Contact forces on a line: energy bounds for ABCD with masses 1 : 6 : 1 : 2

Particles on a continuous line, at zero total momentum, have H = Σpᵢ²/2mᵢ − Σgᵢⱼ δ(xᵢ − xⱼ), with ħ = 1, masses m_A = 1, m_B = 6, m_C = 1 and m_D = 2, and couplings g_AB = 4, g_AC = 4, g_AD = 4, g_BC = 3, g_BD = −1 and g_CD = −1. Bound the bottom E of the spectrum of ABCD, and test its stability.

Bounds given as decimals are rounded outwards (lower ones down, upper ones up), and decimal values of ε down. Percentages come from the printed numbers.

Pairs. If the kinetic energy is shared out as Σaᵢⱼpᵢⱼ², with pᵢⱼ conjugate to xᵢ − xⱼ, each attractive pair contributes at least −g²/4a. With μ the reduced mass, the naive a = 1/(6μ) drops the pairs' overall motion, and Hall and Post's a = (mᵢ + mⱼ)/(2μΣm) does not. Their optimized version also mixes spectators' momenta into each pᵢⱼ (particles are numbered alphabetically). Percentages are gaps to the best upper bound, relative to its size.
The attractive pairs AB, AC, AD and BC get a = (7/36, 1/3, 1/4, 7/36) and E ≥ −144/7 − 12 − 16 − 81/7 = −421/7 (163%), or a = (49/120, 1/5, 9/40, 49/120) and E ≥ −480/49 − 20 − 160/9 − 270/49 ≥ −53.09 (132%). With p₁₂ = (p₁ − p₂)/2 − (14/73)p₃ − (13/146)p₄, p₁₃ = (p₁ − p₃)/2 + (23/248)p₂ + (45/248)p₄, p₁₄ = (p₁ − p₄)/2 + (1/6)p₂ + (25/129)p₃ and p₂₃ = (p₂ − p₃)/2 + (17/64)p₁ + (29/96)p₄, the shares can be a = (0.41248, 0.54424, 0.55065, 0.35236), rounded down, and E ≥ −30.70 (34%).

Orderings. Cut space into the orderings of the particles, and split each contact's g into shares y and y′ for the two orderings that meet there. In one ordering, give the particles numbers u that step up by y from left to right. Completing the squares |∂ᵢΨ + 2mᵢuᵢΨ|², with Σmu shifted to 0, absorbs those shares and leaves the energy ε = −2[Σmu² − (Σmu)²/Σm], so E ≥ min ε. One choice is y = g/2. Another is Barta's, 2mᵢuᵢ = −∂ᵢ ln ψ for ψ = exp(−Σκᵢⱼ|xᵢ − xⱼ|) with κ = μg, and then ε is ψ's local energy. Mirror images are counted together.
Here κ = 24/7 (AB), 2 (AC), 8/3 (AD), 18/7 (BC), −3/2 (BD) and −2/3 (CD).
ordering | ε for y = g/2 | 2mu from ψ | its ε
ABCD | −321/20 | −170/21, 33/14, 110/21, 1/2 | −47.02
ABDC | −39/5 | −170/21, 33/14, 11/6, 82/21 | −41.70
ACBD | −114/5 | −170/21, 2/21, 15/2, 1/2 | −37.53
ACDB | −24/5 | −170/21, 2/21, 7/2, 9/2 | −37.53
ADBC | −49/5 | −170/21, 29/6, −9/14, 82/21 | −46.27
ADCB | −361/20 | −170/21, 29/6, −26/21, 9/2 | −41.07
BACD | −276/5 | −9/2, −26/21, 110/21, 1/2 | −16.24
BADC | −1201/20 | −9/2, −26/21, 11/6, 82/21 | −10.92
BCAD | −494/5 | −9/2, 26/21, 58/21, 1/2 | −6.34
BDAC | −134/5 | −9/2, −7/2, 86/21, 82/21 | −20.76
CABD | −156/5 | −82/21, −86/21, 15/2, 1/2 | −20.76
CBAD | −1241/20 | −82/21, 9/14, 58/21, 1/2 | −11.54
Halving is limited by BCAD, where u = (0, 3/2, 7/2, 11/2) and E ≥ −2[75 − 16²/10] = −494/5 (332%). Barta's choice is limited by ABCD, and gives E ≥ −47.02 (106%).

Best shares. Maximizing min ε, with y + y′ ≥ g at each contact, is a convex problem, whose solution is rounded here. The last column compares its multipliers with the orderings' probabilities in the best one-term trial state, each rounded so that they add up to 1.
ordering | y | ε | probability
ABCD | 2.74, 2.23, −2.01 | −25.16 | 0.137 / 0.094
ABDC | 3.38, 0.19, 1.01 | −25.23 | 0.045 / 0.057
ACBD | 3.03, 0.77, −0.33 | −25.04 | 0.104 / 0.083
ACDB | 3.14, 1.02, −0.67 | −25.16 | 0.028 / 0.032
ADBC | 3.96, −1.19, 1.47 | −25.10 | 0.131 / 0.071
ADCB | 3.85, −2.02, 1.53 | −25.17 | 0.077 / 0.046
BACD | 1.26, 2.41, −2.47 | −25.13 | 0.085 / 0.093
BADC | 0.62, 1.24, 1.47 | −25.02 | 0.031 / 0.056
BCAD | 0.82, 1.59, 0.15 | −25.24 | 0.066 / 0.116
BDAC | −0.67, 2.76, 0.86 | −25.20 | 0.035 / 0.049
CABD | 0.97, 2.33, −0.33 | −25.17 | 0.128 / 0.125
CBAD | 2.18, 1.67, 0.04 | −25.09 | 0.133 / 0.178
So E ≥ −25.24, and with six decimals in y, E ≥ −25.13 (10%, 0.09 s).

Upper bounds. The state exp(−Σ c × gap between neighbours) is continuous if each rate c depends only on the two groups that the gap separates, and an ordering then has weight Π1/c, as does its mirror image.
Barta's ψ has c = 170/21 (A|BCD), 9/2 (B|ACD), 82/21 (C|ABD), 1/2 (D|ABC), 241/42 (AB|CD), 8 (AC|BD) and 137/42 (AD|BC), and the weighted mean of its unrounded ε gives E ≤ −17.82. Rates (6.8, 6.9, 4.5, 2.7, 7.1, 8.1, 5.7) give −22.31, and a sum of six such terms gives −22.85 (3.2 s).

Result. The same method bounds the fragments, whose energies are the break-up thresholds. For the whole cluster, −25.13 ≤ E ≤ −22.85. The thresholds obey E(ABC) ≥ −19.80, E(ABD) ≥ −13.50, E(ACD) ≥ −9.26 and E(BC) + E(AD) ≥ −9.20, and the rest are no lower than the last, so ABCD is stable by at least 3.0.